Deep tunnelling of CD₃ in 2-bromopropene

The CD₃ group of 2-bromopropene (SMILES C=C(C)Br) turns about its C–C bond. In cm⁻¹, on 2π-periodic functions,

H = −2.78 d²/dφ² + V, V = 941(1 − cos 3φ)/2 − 8(1 − cos 6φ)/2.

V was fitted to MP2/def2-TZVP energies along a relaxed scan, and F = 2.78 comes from the reduced moment of inertia; the rounded numbers define H.

The ground state, of energy E₀, has period 2π/3. The lowest level whose state gains a phase exp(2πi/3) over that angle lies higher by δ. Bound δ without subtracting two energies. All claims are about this model, not about experiment.

Bounds on E₀, δ and the integrals M and R are rounded outwards (lower ones down, upper ones up), but the tabulated q± and ψ± to the nearest. Ratios, percentages and bounds on δ come from the printed numbers.

Put θ = 3φ, let ψ be the ground state, and write M = ∫ψ² dθ and R = ∫ψ⁻² dθ over one period. Write the other state as fψ, with f(θ + 2π) = exp(2πi/3)f(θ). Then δ = min 25.02∫ψ²|f′|²/∫ψ²|f|². Over any period f changes by √3|f|, so by Cauchy–Schwarz 3|f|² ≤ R∫ψ²|f′|², and δ ≥ 75.06/(MR). Since 4·8 < 941, V rises all the way from θ = 0 to π, and ψ falls. Now try f = 1 + (exp(2πi/3) − 1)t, with t(θ) = R⁻¹∫₀^θ ψ⁻². It has |f|² = 1 − 3t(1 − t), and ψ²t ≤ θ/R up to π, so ∫ψ²|f|² ≥ M − 3π²/R and δ ≤ 75.06/(MR − 3π²).

A rough E₀ is enough. With c = cos θ, exp(2.9c) has local energy 252.0818 − 397.942c + 218.4182c² ≥ 70.8, which is Barta's lower bound. The state cos^12(θ/2) has ⟨c⟩ = 12/13 and energy 25.02·12²/92 + 941/26 − 8·25/(13·14) ≈ 39.16 + 36.19 − 1.10. So 70.8 ≤ E₀ ≤ 74.3.

Start at the barrier top with ψ = 1, ψ′ = 0, and follow ψ″ = qψ, q = (V − E₀)/25.02, into the well. By Sturm's comparison a larger q makes ψ larger. On 4 steps of 45°, use q₊ = (max V − 70.8)/25.02 or q₋ = (min V − 74.3)/25.02, with values of ψ± at each step's end:

θ | V | q₋ | q₊ | ψ₋ | ψ₊
180° to 135° | 941.0 to 799.2 | 28.97 | 34.78 | 34.3 | 51.4
135° to 90° | 799.2 to 462.5 | 15.52 | 29.11 | 894 | 3720
90° to 45° | 462.5 to 133.8 | 2.378 | 15.66 | 5130 | 98300
45° to 0° | 133.8 to 0.0 | −2.970 | 2.518 | held | 576000

The first entries are cosh(5.383π/4) and cosh(5.897π/4). ψ₋ is held constant from the step on which it would turn down, since the true ψ keeps rising. Integrating exactly, M ≤ 2∫ψ₊² ≤ 1.73×10¹¹ and R ≤ 2∫ψ₋⁻² ≤ 0.372, which already proves δ ≥ 1.16×10⁻⁹ cm⁻¹. The table refines the steps, and its starred rows use 73.963 ≤ E₀ ≤ 73.964, from 13 plane waves and a Schur complement.

steps | M | R | δ | upper/lower | time
4 | [5.52×10⁷, 1.73×10¹¹] | [0.339, 0.372] | [1.16×10⁻⁹, 4.02×10⁻⁶] | 3500 | 2 ms
20 | [2.30×10⁹, 1.21×10¹⁰] | [0.3394, 0.3418] | [1.81×10⁻⁸, 9.62×10⁻⁸] | 5.3 | 3 ms
100 | [4.33×10⁹, 6.57×10⁹] | [0.33970, 0.34066] | [3.35×10⁻⁸, 5.11×10⁻⁸] | 1.53 | 9 ms
500 | [4.91×10⁹, 5.81×10⁹] | [0.33979, 0.34054] | [3.79×10⁻⁸, 4.50×10⁻⁸] | 1.19 | 30 ms
2500 | [5.03×10⁹, 5.67×10⁹] | [0.33981, 0.34052] | [3.88×10⁻⁸, 4.40×10⁻⁸] | 1.13 | 200 ms
2500* | [5.089×10⁹, 5.153×10⁹] | [0.340438, 0.340449] | [4.278×10⁻⁸, 4.333×10⁻⁸] | 1.013 | 100 ms
20000* | [5.1169×10⁹, 5.1251×10⁹] | [0.3404429, 0.3404445] | [4.3018×10⁻⁸, 4.3089×10⁻⁸] | 1.0017 | 1.3 s

At 2500 steps the rough E₀ accounts for 89% of ln(upper/lower). In the end E₀ is known to 0.001 cm⁻¹ and δ to 7.1×10⁻¹¹, or 0.17% of itself; subtraction would need both levels to 13 digits (uncertified, it gives 4.3053×10⁻⁸). Half a tunnelling period of the CD₃ group in 2-bromopropene is about 0.00039 s. Mathieu's deep-well formula 150.12·√(2/π)·s^(3/4)·exp(−4√s), with s = 941/25.02 ≈ 37.6099 and the term −8(1 − cos 6φ)/2 ignored, gives 4.04×10⁻⁸, or 0.939 times the lower bound.

Gaps and ratios use the printed bounds unless stated. Intermediate decimals and uncertified values are each rounded from full precision. The final bounds are the row with 20000 steps, and the worked staircase is the first row.